Raising a lower bound with T1 and T2 operators, a few at a time: the out-of-plane π electrons of propadienone with its C3–O bond stretched to 1.55 Å

Propadienone (C₃H₂O, SMILES C=C=C=O, with its heavy atoms numbered from the left), with its C3–O bond stretched from 1.17 to 1.55 Å. Bond lengths in Å: C1–C2 1.31. We keep 4 electrons in 4 atom-centred combinations of RHF/6-31G* orbitals, and freeze the other 24. They are 1 = p(C1), 2 = p(C2), 3 = p(C3), 4 = p(O).

Let a_p and b_p remove an up and a down electron from orbital p, and E_pq = a_p†a_q + b_p†b_q. Then H = Σ h_pq E_pq + ½ Σ (pq|rs) (E_pq E_rs − δ_qr E_ps) is defined by these rounded integrals, with h_pq = h_qp and (pq|rs) = (qp|rs) = (rs|pq). Any others are set to zero. That can drop small repulsion integrals, apart from their mean field, which we add to h. With that and the rounding, this H is only a model of the active space. Energies are in millihartree.
h11 = −976, h22 = −1156, h33 = −1173, h44 = −1448, h12 = −156, h13 = 27, h14 = −8, h23 = −154, h24 = 14, h34 = −75
(11|11) = 622, (11|22) = 342, (11|33) = 195, (11|44) = 127, (22|22) = 645, (22|33) = 344, (22|44) = 184, (33|33) = 642, (33|44) = 317, (44|44) = 779
(12|12) = 6, (23|23) = 5, (34|34) = 4
(11|12) = −10, (11|14) = 3, (11|23) = −5, (11|34) = −3, (22|12) = −11, (22|23) = −7, (22|24) = 5, (22|34) = −8, (33|12) = −6, (33|13) = 3, (33|23) = −7, (33|34) = −11, (44|14) = 3, (44|23) = −7, (44|24) = 6, (44|34) = −12

E₀ is the lowest energy of this finite-basis H for 4 electrons with total spin 0. ⟨H⟩ is linear in the moments γ_pq = ⟨E_pq⟩ and Γ(pq|rs) = ⟨E_pq E_rs⟩ − δ_qr γ_ps, the spin-free one- and two-electron reduced density matrices (RDMs). As H is real, we can take the state to be real, with γ_pq = γ_qp and Γ(pq|rs) = Γ(rs|pq) = Γ(qp|sr). Minimizing ⟨H⟩ over all values of the moments that meet a chosen set of necessary conditions is a semidefinite program, and gives a lower bound (the variational 2-RDM method, or bootstrap).

Our operators are the excitations E_pq, the triplet excitations M_pq = √6 b_p†a_q, the singlet pairs S_pq = b_q a_p + b_p a_q, the triplet pairs T_pq = √6 a_q a_p, the hole pairs S† and T†, and c_p = √2 a_p and c†. The square roots only clear fractions. Averaging a state over all directions of its spin leaves γ and Γ unchanged, so we always do so, for trial states too. Then γ and Γ determine the averages of our operators' products, through ⟨a_p†a_q⟩ = γ_pq/2, ⟨a_p†b_r†b_s a_q⟩ = [2Γ(pq|rs) + Γ(ps|rq)]/6 and ⟨a_p†a_r†a_s a_q⟩ = [Γ(pq|rs) − Γ(ps|rq)]/6, and the same with a and b exchanged.

The N-representability conditions that we impose are:
- Sum rules, two for the number of electrons and one for the total spin: Σ γ_pp = 4, Σ_r Γ(pq|rr) = 3γ_pq and Σ_r Γ(pr|rq) = 0.
- The square O†O has ⟨O†O⟩ ≥ 0 for every real combination O of the operators in a chosen basis, so that their moment matrix ⟨A†B⟩ is positive semidefinite. It has a block for each type of operator, and the constant 1 counts as type E. Complete blocks give the P (S, T), Q (S†, T†) and G (E, M) conditions.

For a cubic operator O, the three-body terms cancel in the anticommutator {O†, O} = O†O + OO†, which we take as its square. So ⟨{O†, O}⟩ ≥ 0 is one more condition on the same moments (Erdahl). Cubic operators in the basis get blocks of their own, with entries ⟨{A†, B}⟩. The blocks Ec and Ma hold the products E_pq c_r (spin 1/2) and M_pq a_r (spin 3/2), and if complete they give the T2 condition. Sc and Ta hold S_pq c_r (spin 1/2) and T_pq a_r (spin 3/2), and give T1. Not all are independent, as S_pq c_r + S_qr c_p + S_rp c_q = 0. As in the T2′ condition, block Ec can also take linear operators L′ and L″, through ⟨(O + L′)†(O + L′) + (O + L″)(O + L″)†⟩ ≥ 0.

This H is small enough to diagonalize, so we do that first. To make a trial state, we take the main kets of the exact lowest state, and optimize and round their amplitudes. This trial state, which we don't normalize, gives an upper bound. In its kets, pq creates the singlet pair a_p†b_q† + a_q†b_p†, and pp creates a_p†b_p†.
ψ = 200|12 44⟩ + 174|22 44⟩ + 114|12 34⟩ + 102|13 44⟩ + 96|11 44⟩ + 95|22 34⟩ + 84|23 44⟩ + 79|11 34⟩ − 64|14 33⟩ − 42|14 22⟩ − 38|24 33⟩ − 35|14 23⟩ + 25|12 33⟩ + 24|11 24⟩ + 20|33 44⟩ + 17|22 33⟩ + 16|11 33⟩ − 5|13 22⟩ + 3|11 23⟩
Its energy is U ≈ −3704.387, and its correlation energy, counted from the determinant of its most occupied natural orbitals, is 48. The orbitals hold 0.84, 1.00, 0.60 and 1.55 electrons, each rounded separately. By the gap we mean U minus the lower bound, and by a gain or loss a rise or fall of the lower bound. We also use E₀ to judge our progress and decide when to stop.

We start with every linear and quadratic operator in the basis. The bound is then −3706.243.

At each step we look for single operators or small groups that would rule out the current minimizer, and shortlist them, mainly by cheap estimates that use ψ. We try each candidate by solving again, and keep the one that raises the bound most per operator. Those that we show or work through are picked afterwards: the winner, and a sample that favours large gains and violations. Choices are made before rounding, and ties or very near ties are broken arbitrarily. Gains, losses and computed bounds follow from the rounded gaps, so a very small gain or loss shows as zero. Moments, matrix entries, weights and other diagnostics are each rounded from unrounded values, so they can disagree in the last digits, or show as zero when small. Numbers are computed in floating point unless they are called proved. Proved bounds are rounded outwards, and the windows between them come from the printed numbers, as do percentages. By the minimizer we mean the optimal moments, taken near their analytic centre if they aren't unique.

The dual solution is a certificate: it writes ⟨H⟩ as the bound plus nonnegative terms, such as weighted squares. A term's slack is its value in ψ, so the slacks add up to the gap and show where the bound, or ψ, falls short. In a tight certificate, an operator's square can therefore have a large weight only if the operator nearly annihilates ψ. A certificate's split into squares isn't unique, so squares that we quote in different places can come from different splits. If a square averages to −v at the minimizer, forcing it up to zero should raise the bound by about kv²/2, where k is its stiffness. A new operator often gains more than that, since it allows other squares too. One extra solve gives the stiffness of every square: 1/k = gᵀ(∇²Φ)⁻¹g, where g is the gradient of that average with respect to the independent moments, and Φ = −μ Σ log det is the interior-point solver's barrier, summed over the blocks and scalar inequalities, at the central path's point with μ = gap/200.

Step 1. The gap is 1.856. We try 9 candidates, and show 6.
Slack in each block or other part of the certificate, leaving out any that rounds to zero: E 0.76, M 0.29, S 0.36, S† 0.27, T 0.09, T† 0.09.
Terms with most slack, taking at most one from each block: the square of E11 + 0.61 E22 − 0.41 E23 − 1.28 + … with weight 120 has 0.48; the square of M21 − 0.7 M12 + 0.64 M11 + 0.56 M13 + … with weight 14 has 0.22.
add | lowest eigenvector of the enlarged matrix | eigenvalue −v | eigenvector's square in ψ | k | kv²/2 | gain
M11a4, M12a3, M31a2, M33a4, M41a3 | 0.9 M31a2 − 0.3 M12a3 + 0.3 M41a3 − 0.2 M33a4 + … | −0.010 | 0.0060 | 3500 | 0.18 | 0.171
M11a4, M23a4, M32a4, M33a4, M41a4 | 0.6 M33a4 − 0.6 M23a4 − 0.5 M32a4 − 0.3 M11a4 + … | −0.011 | 0.0034 | 1600 | 0.10 | 0.103
S11c2, S11c4, S22c1 | 0.8 S11c2 − 0.5 S22c1 − 0.3 S11c4 | −0.0057 | 0.019 | 2300 | 0.037 | 0.038
S11c3, S11c4, S22c3, S33c4, S44c2 | 0.8 S33c4 + 0.3 S22c3 − 0.3 S11c3 + 0.3 S44c2 + … | −0.018 | 0.0026 | 2700 | 0.44 | 0.488
S11c4, S13c2, S22c1, S33c4, S44c2 | 0.8 S33c4 − 0.4 S13c2 − 0.4 S11c4 + 0.2 S44c2 + … | −0.014 | 0.0080 | 2200 | 0.22 | 0.225
S12c3, S22c3, S23c4, S34c1, S44c3 | 0.6 S44c3 + 0.6 S23c4 − 0.4 S22c3 − 0.2 S12c3 + … | −0.013 | 0.0081 | 910 | 0.077 | 0.078
We keep S11c3, S11c4, S22c3, S33c4 and S44c2. To see why S33c4 and S44c2 go together, note that S33c4|14 33⟩ = S44c2|12 44⟩. These kets have amplitudes −64 and 200 in ψ, so they cancel in S33c4 + 0.32 S44c2. Its square averages to 0.086 in ψ, against 0.24 for S33c4 alone. The new certificate has S44c2 in the square of S33c4 + 0.35 S22c3 − 0.32 S11c3 + 0.3 S44c2 + …, with weight 31.

Step 2. The gap is 1.368. We try 25 candidates, and show 6.
Terms with most slack: the square of E11 + 0.41 E22 + 0.27 E21 − 1.28 + … with weight 127 has 0.26; the square of S22 − 0.43 S13 − 0.41 S33 − 0.37 S11 + … with weight 48 has 0.19; the square of M33 + 0.62 M43 − 0.53 M34 − 0.38 M32 + … with weight 26 has 0.14.
The off-diagonal moments that lower the minimizer's energy most, relative to ψ, are γ24 = −0.0591 (−0.0559 in ψ; coefficient 28 in ⟨H⟩, counting every term with this moment), Γ(22|23) = 0.193 (0.189 in ψ; coefficient −14 in ⟨H⟩) and Γ(24|44) = −0.049 (−0.044 in ψ; coefficient 12 in ⟨H⟩).
add | eigenvector | −v | in ψ | k | kv²/2 | gain
S11c2 | 0.8 S33c4 − 0.3 S11c4 + 0.3 S11c2 + 0.3 S22c3 + … | −0.0022 | 0.0030 | 17000 | 0.041 | 0.061
S12c3 | 0.8 S33c4 − 0.4 S11c4 + 0.3 S22c3 + 0.09 S12c3 + … | −0.0025 | 0.0029 | 19000 | 0.059 | 0.073
S12c3, S23c4, S44c3 | 0.8 S44c3 + 0.4 S23c4 − 0.3 S22c3 − 0.3 S44c2 + … | −0.015 | 0.0027 | 1800 | 0.20 | 0.399
S13c4 | 0.5 S33c4 − 0.5 S11c4 − 0.4 S11c3 + 0.4 S13c4 + … | −0.0057 | 0.0040 | 3000 | 0.049 | 0.078
S22c4, S44c3 | 0.6 S44c3 + 0.5 S11c4 + 0.5 S33c4 − 0.4 S22c4 + … | −0.014 | 0.0030 | 3200 | 0.31 | 0.301
S23c1 | 0.8 S33c4 + 0.3 S22c3 − 0.3 S11c3 − 0.06 S23c1 + … | −0.00087 | 0.0024 | 44000 | 0.017 | 0.025
We keep S22c4 and S44c3. Note that S11c4|11 44⟩ = S22c4|22 44⟩. These kets have amplitudes 96 and 174 in ψ, so they cancel in S11c4 − 0.55 S22c4. Its square averages to 0.21 in ψ, against 0.78 for S11c4 alone. The new certificate has S22c4 in the square of S44c3 + 0.94 S33c4 + 0.86 S11c4 − 0.65 S22c4 + 0.1 S22c3 + …, with weight 12, and its cross terms with S22c4 supply −6.5 of the coefficient −16 of Γ(22|34) in ⟨H⟩.

Step 3. The gap is 1.067. We try 23 candidates, and show 8.
The minimizer has γ33 = 0.604 (0.598 in ψ) and Γ(44|44) = 1.111 (1.123 in ψ). For A = S22c3, B = S44c3, C = S34c2 and D = S11c3,
⟨{A†, A}⟩ = 8 − 8γ22 − 4γ33 + 4Γ(22|22) + 4Γ(22|33) = 0.992
⟨{A†, B}⟩ = 4Γ(24|24) = −0.0223, ⟨{B†, B}⟩ = 8 − 4γ33 − 8γ44 + 4Γ(33|44) + 4Γ(44|44) = 0.509
⟨{A†, C}⟩ = 2γ24 − 2Γ(22|24) − 2Γ(23|34) − 2Γ(24|33) = −0.4938, ⟨{B†, C}⟩ = 2γ24 + 2Γ(23|34) − 2Γ(24|44) = 0.6667, ⟨{C†, C}⟩ = 4 − 2γ22 − 2γ33 − 2γ44 + Γ(22|33) + Γ(22|44) + 2Γ(33|44) + 2Γ(34|43) = 1.532
⟨{A†, D}⟩ = 4Γ(12|12) = 0.9169, ⟨{B†, D}⟩ = 4Γ(14|14) = 0.0275, ⟨{C†, D}⟩ = −2Γ(12|14) = 0.170, ⟨{D†, D}⟩ = 8 − 8γ11 − 4γ33 + 4Γ(11|11) + 4Γ(11|33) = 1.541
So O = A − B + 0.8C − 0.67D has ⟨{O†, O}⟩ = −0.013, against 0.015 in ψ.
Adding S34c2 would give the enlarged matrix the lowest eigenvalue −0.0074, whose eigenvector's square has stiffness 3600, which suggests a gain of 0.10. It gains 0.164.
Other candidates:
add | eigenvector | −v | in ψ | k | kv²/2 | gain
S11c2 | 0.5 S33c4 + 0.4 S11c2 − 0.4 S44c3 − 0.4 S11c4 + … | −0.0031 | 0.0024 | 11000 | 0.053 | 0.083
S12c3, S23c4 | 0.6 S44c3 + 0.4 S23c4 − 0.4 S22c3 − 0.4 S33c4 + … | −0.014 | 0.0029 | 1800 | 0.18 | 0.286
S12c3, S34c2 | 0.6 S44c3 − 0.4 S22c3 − 0.4 S34c2 − 0.3 S33c4 + … | −0.012 | 0.0020 | 2500 | 0.18 | 0.305
S13c4 | 0.6 S33c4 + 0.4 S13c4 − 0.3 S11c3 + 0.3 S44c2 + … | −0.0060 | 0.0031 | 6000 | 0.11 | 0.142
S14c2 | 0.6 S44c3 + 0.5 S11c4 − 0.4 S44c2 − 0.1 S14c2 + … | −0.00092 | 0.00074 | 17000 | 0.007 | 0.014
S33c2 | 0.6 S22c3 − 0.4 S11c3 − 0.4 S44c3 − 0.4 S33c2 + … | −0.0068 | 0.00024 | 4500 | 0.10 | 0.160
S34c1 | 0.8 S33c4 + 0.3 S22c3 − 0.3 S11c3 − 0.07 S34c1 + … | −0.00095 | 0.0014 | 38000 | 0.017 | 0.027
We keep S34c2, which takes three electrons from p(C2), p(C3) and p(O).

Step 4. The gap is 0.903. We try 21 candidates, and show 6.
Slack by part: E 0.18, M 0.16, S 0.25, S† 0.09, T 0.04, T† 0.04, Sc 0.14.
add | eigenvector | −v | in ψ | k | kv²/2 | gain
S12c3 | 0.5 S33c4 − 0.5 S44c3 − 0.4 S22c4 + 0.2 S12c3 + … | −0.0065 | 0.0023 | 5400 | 0.11 | 0.141
S13c2 | 0.5 S33c4 − 0.4 S44c3 − 0.4 S13c2 + 0.4 S34c2 + … | −0.0061 | 0.0038 | 4400 | 0.082 | 0.106
S13c4, S23c1 | 0.7 S13c4 + 0.4 S44c3 − 0.3 S11c4 − 0.3 S34c2 + … | −0.011 | 0.0009 | 3100 | 0.19 | 0.230
S23c1 | 0.5 S33c4 + 0.5 S22c3 − 0.4 S44c3 − 0.1 S23c1 + … | −0.0021 | 0.0032 | 13000 | 0.029 | 0.049
S23c1, S34c1 | 0.6 S44c3 − 0.4 S34c2 − 0.4 S22c3 + 0.3 S22c4 + … | −0.0073 | 0.0017 | 3500 | 0.093 | 0.147
S24c1 | 0.6 S33c4 − 0.4 S11c3 + 0.4 S22c3 − 0.3 S24c1 + … | −0.0046 | 0.0011 | 8600 | 0.091 | 0.138
We keep S12c3, which takes three electrons from p(C1), p(C2) and p(C3).

Step 5. The gap is 0.762. We try 19 candidates, and show 9.
add | eigenvector | −v | in ψ | k | kv²/2 | gain
S11c2 | 0.6 S11c2 − 0.6 S11c4 + 0.4 S22c4 − 0.2 S12c3 + … | −0.0035 | 0.00063 | 7300 | 0.045 | 0.071
S12c4 | 0.5 S44c3 − 0.5 S11c3 + 0.4 S33c4 + 0.2 S12c4 + … | −0.0022 | 0.00043 | 7500 | 0.018 | 0.029
S13c2 | 0.5 S33c4 − 0.5 S44c3 − 0.4 S22c4 − 0.3 S13c2 + … | −0.0034 | 0.00086 | 8800 | 0.051 | 0.072
S13c4 | 0.6 S13c4 + 0.5 S44c3 − 0.3 S11c4 + 0.3 S33c4 + … | −0.0071 | 0.0013 | 2900 | 0.073 | 0.102
S14c3 | 0.7 S44c3 − 0.4 S34c2 + 0.4 S22c4 + 0.2 S14c3 + … | −0.0021 | 0.00023 | 19000 | 0.042 | 0.054
S24c1 | 0.7 S33c4 − 0.4 S11c3 + 0.3 S22c3 − 0.3 S24c1 + … | −0.0027 | 0.0010 | 17000 | 0.062 | 0.089
S24c3 | 0.6 S24c3 − 0.5 S44c3 + 0.3 S11c3 + 0.3 S11c4 + … | −0.0014 | 0.0013 | 5900 | 0.006 | 0.012
S34c1 | 0.7 S44c3 − 0.4 S34c2 + 0.3 S22c4 − 0.2 S34c1 + … | −0.0031 | 0.00040 | 11000 | 0.053 | 0.076
S44c1 | 0.8 S33c4 + 0.5 S44c3 + 0.2 S44c2 − 0.1 S44c1 + … | −0.0033 | 0.00054 | 8100 | 0.044 | 0.092
We keep S13c4, which takes three electrons from p(C1), p(C3) and p(O). The new certificate has S13c4 in the square of S44c3 + 0.7 S33c4 − 0.36 S34c2 + 0.36 S13c4 − 0.11 S11c3 + …, with weight 24, and its cross terms with S13c4 supply 3.7 of the coefficient 6 of Γ(11|14) in ⟨H⟩.

Step 6. The gap is 0.660. We try 18 candidates, and show 7.
The minimizer has Γ(13|31) = −0.234 (−0.225 in ψ; coefficient 0 in ⟨H⟩) and Γ(11|44) = 1.263 (1.270 in ψ). For A = S13c4, B = S22c4, C = S14c3 and D = S22c3,
⟨{A†, A}⟩ = 4 − 2γ11 − 2γ33 − 2γ44 + 2Γ(11|33) + Γ(11|44) + 2Γ(13|31) + Γ(33|44) = 0.5355
⟨{A†, B}⟩ = 4Γ(12|32) = 0.7874, ⟨{B†, B}⟩ = 8 − 8γ22 − 4γ44 + 4Γ(22|22) + 4Γ(22|44) = 1.504
⟨{A†, C}⟩ = −2 + γ11 + γ33 + γ44 − Γ(11|33) − Γ(11|44) − Γ(13|31) − Γ(14|41) + Γ(34|43) = 0.0905, ⟨{B†, C}⟩ = −2Γ(12|32) = −0.3937, ⟨{C†, C}⟩ = 4 − 2γ11 − 2γ33 − 2γ44 + Γ(11|33) + 2Γ(11|44) + 2Γ(14|41) + Γ(33|44) = 0.859
⟨{A†, D}⟩ = −2Γ(12|42) = 0.089, ⟨{B†, D}⟩ = −4γ34 + 4Γ(22|34) = 0.075, ⟨{C†, D}⟩ = 4Γ(12|42) = −0.179, ⟨{D†, D}⟩ = 8 − 8γ22 − 4γ33 + 4Γ(22|22) + 4Γ(22|33) = 1.00
So O = A − 0.6B − 0.4C − 0.1D has ⟨{O†, O}⟩ = −0.0050, against 0.0032 in ψ.
Adding S14c3 would give eigenvalue −0.0070 and stiffness 4400, so we expect 0.11. It gains 0.099.
Other candidates:
add | eigenvector | −v | in ψ | k | kv²/2 | gain
S13c2 | 0.5 S33c4 + 0.5 S13c4 − 0.4 S13c2 − 0.4 S22c4 + … | −0.0072 | 0.0016 | 4800 | 0.12 | 0.175
S22c1 | 0.5 S13c4 + 0.5 S33c4 − 0.4 S22c1 + 0.3 S44c2 + … | −0.0043 | 0.0016 | 8700 | 0.080 | 0.090
S23c1 | 0.5 S13c4 + 0.5 S33c4 + 0.4 S23c1 + 0.3 S12c3 + … | −0.0064 | 0.0012 | 7000 | 0.14 | 0.175
S23c4 | 0.5 S33c4 − 0.5 S23c4 − 0.4 S44c3 + 0.4 S44c2 + … | −0.0022 | 0.00070 | 6800 | 0.016 | 0.033
S24c3 | 0.6 S24c3 + 0.5 S33c4 + 0.4 S44c2 − 0.3 S44c3 + … | −0.0025 | 0.00086 | 6500 | 0.020 | 0.033
S33c2 | 0.6 S33c4 + 0.5 S33c2 + 0.4 S34c2 + 0.3 S11c3 + … | −0.0038 | 0.0013 | 7900 | 0.057 | 0.074
We keep S13c2, which takes three electrons from p(C1), p(C2) and p(C3).

Step 7. The gap is 0.485. We try 16 candidates, and show 6.
Slack by part: E 0.110, M 0.097, S 0.036, S† 0.081, T 0.049, T† 0.050, Sc 0.062.
Terms with most slack: the square of E11 + 0.72 E21 − 0.61 E33 − 0.56 E22 + … with weight 23 has 0.09; the square of S44† − 0.77 S11† − 0.7 S12† + 0.36 S14† + … with weight 28 has 0.05; the square of S44c3 + 0.94 S33c4 + 0.79 S11c4 − 0.58 S22c4 + … with weight 10 has 0.05.
The minimizer has Γ(13|31) = −0.233 (−0.225 in ψ; coefficient 0 in ⟨H⟩) and γ33 = 0.6012 (0.5979 in ψ). For A = S13c4, B = S22c4, C = S14c3 and D = S22c3,
⟨{A†, A}⟩ = 4 − 2γ11 − 2γ33 − 2γ44 + 2Γ(11|33) + Γ(11|44) + 2Γ(13|31) + Γ(33|44) = 0.5364
⟨{A†, B}⟩ = 4Γ(12|32) = 0.7869, ⟨{B†, B}⟩ = 8 − 8γ22 − 4γ44 + 4Γ(22|22) + 4Γ(22|44) = 1.4944
⟨{A†, C}⟩ = −2 + γ11 + γ33 + γ44 − Γ(11|33) − Γ(11|44) − Γ(13|31) − Γ(14|41) + Γ(34|43) = 0.0877, ⟨{B†, C}⟩ = −2Γ(12|32) = −0.3934, ⟨{C†, C}⟩ = 4 − 2γ11 − 2γ33 − 2γ44 + Γ(11|33) + 2Γ(11|44) + 2Γ(14|41) + Γ(33|44) = 0.863
⟨{A†, D}⟩ = −2Γ(12|42) = 0.092, ⟨{B†, D}⟩ = −4γ34 + 4Γ(22|34) = 0.084, ⟨{C†, D}⟩ = 4Γ(12|42) = −0.184, ⟨{D†, D}⟩ = 8 − 8γ22 − 4γ33 + 4Γ(22|22) + 4Γ(22|33) = 1.01
So O = A − 0.63B − 0.4C − 0.1D has ⟨{O†, O}⟩ = −0.0048, against 0.0022 in ψ.
Adding S14c3 would give eigenvalue −0.0050 and stiffness 5400, so we expect 0.068. It gains 0.064.
Other candidates:
add | eigenvector | −v | in ψ | k | kv²/2 | gain
S12c4 | 0.6 S44c3 − 0.4 S44c2 − 0.4 S13c4 + 0.1 S12c4 + … | −0.0019 | 0.0010 | 19000 | 0.034 | 0.030
S14c2 | 0.8 S44c3 − 0.5 S44c2 − 0.2 S11c3 − 0.2 S14c2 + … | −0.0012 | 0.00081 | 15000 | 0.011 | 0.018
S23c4 | 0.5 S23c4 + 0.4 S44c3 − 0.4 S33c4 + 0.4 S13c4 + … | −0.0022 | 0.00089 | 9400 | 0.023 | 0.029
S24c3 | 0.5 S24c3 + 0.4 S33c4 − 0.4 S44c3 − 0.3 S13c4 + … | −0.0022 | 0.00082 | 9700 | 0.023 | 0.029
S44c1 | 0.6 S13c4 − 0.5 S33c4 − 0.4 S44c3 + 0.2 S44c1 + … | −0.0041 | 0.00039 | 15000 | 0.13 | 0.122
We keep S44c1, which takes three electrons from p(C1) and p(O). Note that S44c3|23 44⟩ = S44c1|12 44⟩. These kets have amplitudes 84 and 200 in ψ, so they cancel in S44c3 − 0.42 S44c1. Its square averages to 0.13 in ψ, against 0.52 for S44c3 alone. The new certificate has S44c1 in the square of S13c4 − 0.69 S33c4 − 0.66 S13c2 − 0.47 S44c3 + 0.26 S44c1 + …, with weight 21, and its cross terms with S44c1 supply −22 of the coefficient −24 of Γ(34|44) in ⟨H⟩.

Step 8. The gap is 0.363. We try 16 candidates, and show 10.
Terms with most slack: the square of E11 + 0.62 E21 − 0.55 E22 − 0.54 E33 + … with weight 41 has 0.07; the square of S23 − 0.71 S33 − 0.48 S24 − 0.48 S22 + … with weight 55 has 0.06; the square of S44† − 0.85 S11† − 0.73 S12† − 0.26 S24† + … with weight 21 has 0.06.
add | eigenvector | −v | in ψ | k | kv²/2 | gain
S11c2 | 0.6 S11c2 − 0.5 S11c4 + 0.3 S13c4 − 0.3 S13c2 + … | −0.0028 | 0.00011 | 8700 | 0.034 | 0.050
S12c4 | 0.5 S44c3 − 0.5 S44c2 − 0.4 S13c4 + 0.2 S12c4 + … | −0.0019 | 0.00018 | 14000 | 0.025 | 0.026
S12c4, S23c4 | 0.7 S23c4 − 0.4 S22c3 + 0.3 S44c3 + 0.2 S44c2 + … | −0.0051 | 0.00013 | 2700 | 0.035 | 0.160
S14c3 | 0.5 S14c3 − 0.5 S13c2 − 0.4 S33c4 − 0.3 S13c4 + … | −0.0033 | 0.00027 | 8100 | 0.044 | 0.059
S22c1 | 0.5 S22c4 − 0.4 S33c4 + 0.4 S22c1 + 0.3 S44c3 + … | −0.0015 | 0.00017 | 9500 | 0.011 | 0.020
S23c4 | 0.7 S44c3 + 0.6 S23c4 + 0.3 S34c2 − 0.2 S11c3 + … | −0.0031 | 0.00030 | 5900 | 0.028 | 0.077
S23c4, S24c1, S33c2 | 0.6 S23c4 + 0.4 S24c1 − 0.4 S33c2 + 0.3 S44c2 + … | −0.0068 | 0.00009 | 4200 | 0.10 | 0.245
S24c3 | 0.7 S24c3 − 0.6 S44c3 + 0.3 S34c2 + 0.2 S11c3 + … | −0.0031 | 0.00020 | 7600 | 0.037 | 0.077
S33c1 | 0.8 S13c2 − 0.3 S33c1 + 0.2 S12c3 + 0.2 S33c4 + … | −0.0018 | 0.00009 | 16000 | 0.026 | 0.031
S34c1 | 0.5 S13c2 + 0.5 S33c4 + 0.4 S13c4 + 0.4 S34c1 + … | −0.0024 | 0.00018 | 17000 | 0.049 | 0.059
We keep S23c4, S24c1 and S33c2. The new certificate has S33c2 in the square of S33c2 − 0.58 S44c2 − 0.57 S22c3 + 0.48 S34c2 − 0.4 S23c4 + …, with weight 21, and its cross terms with S33c2 supply −112 of the coefficient −150 of γ34 in ⟨H⟩.

Step 9. The gap is 0.118. We try 7 candidates.
Terms with most slack: the square of M43 + 0.98 M21 − 0.8 M12 + 0.72 M33 + … with weight 9.0 has 0.033; the square of S33c4 − 0.57 S22c4 + 0.4 S13c4 + 0.39 S44c3 + … with weight 44 has 0.029; the square of S12† + 0.8 S22† + 0.73 S11† + 0.59 S44† + … with weight 12 has 0.015.
As a check, we then solve for each operator not yet in block Sc, with these gains: S11c2 → 0.029; S12c4 → 0.029; S14c2 → 0.029; S14c3 → 0.030; S22c1 → 0.050; S23c1 → 0.000; S24c3 → 0.000; S33c1 → 0.028; S34c1 → 0.030.
The best of these is also the best of our candidates. We keep S22c1, which takes three electrons from p(C1) and p(C2). Note that (S22c1)†|13 44⟩ = −(S11c3)†|22 44⟩. These kets have amplitudes 102 and 174 in ψ, so they cancel in the adjoint of S22c1 + 0.59 S11c3. Its square averages to 0.086 in ψ, against 0.48 for S22c1 alone. The new certificate has S22c1 in the square of S22c1 + 0.69 S44c3 − 0.58 S13c4 + 0.29 S11c3 + …, with weight 23.

With 16 operators added, the bound is −3704.455 and the gap is 0.068. We stop here, because little is left to gain in this way.

To judge what completing one block would gain, we can add up kv²/2 over the negative eigenvectors that it would have at the last minimizer:
block | lowest eigenvalue | Σ kv²/2 | gain
Ec | −0.0018 | 0.066 | 0.062
Ma | −0.0013 | 0.018 | 0.031
Sc | −0.0014 | 0.018 | 0.031
Ta | 0 | 0 | 0.000
Completing every cubic block would leave a gap of 0.006.

To see which of the first 8 choices still matter, we take each out of the final basis in turn:
operators | gain when added | loss if removed now
S11c3, S11c4, S22c3, S33c4, S44c2 | 0.488 | 1.438
S22c4, S44c3 | 0.301 | 0.491
S34c2 | 0.164 | 0.036
S12c3 | 0.141 | 0.054
S13c4 | 0.102 | 0.080
S13c2 | 0.175 | 0.003
S44c1 | 0.122 | 0.135
S23c4, S24c1, S33c2 | 0.245 | 0.275

The sum-of-squares certificate for the conditions that we chose, rounded to rational numbers and verified in exact arithmetic, proves E₀ ≥ −3704.455. These are some of its main squares:
weight | operator | slack
55 | S23 − 0.85 S22 − 0.78 S33 + 0.48 S12 + … | 0.006
58 | S33c4 − 0.35 S22c4 + 0.32 S44c3 + 0.16 S13c4 + … | 0.005
42 | S23c4 + 0.48 S34c2 + 0.43 S44c3 − 0.36 S13c4 + … | 0.001
22 | S22c1 + 0.83 S44c3 − 0.62 S13c4 − 0.51 S24c1 + … | 0.001
15 | S34c2 + 0.9 S33c2 − 0.72 S44c2 + 0.37 S11c3 + … | 0.001
10 | S11c3 − 0.79 S22c3 + 0.71 S11c4 + 0.34 S33c2 + … | 0.002
Note that (S22c3)†|11 44⟩ = (S11c3)†|22 44⟩. These kets have amplitudes 96 and 174 in ψ, so they cancel in the adjoint of S22c3 − 0.55 S11c3. Its square averages to 0.46 in ψ, against 1.0 for S22c3 alone.

With the trial state, we have proved −3704.455 ≤ E₀ ≤ −3704.387, a window of 0.068, or 0.14% of ψ's correlation energy. Our earlier diagonalization gave E₀ ≈ −3704.394, so the lower bound is off by 0.061 and the upper by 0.007.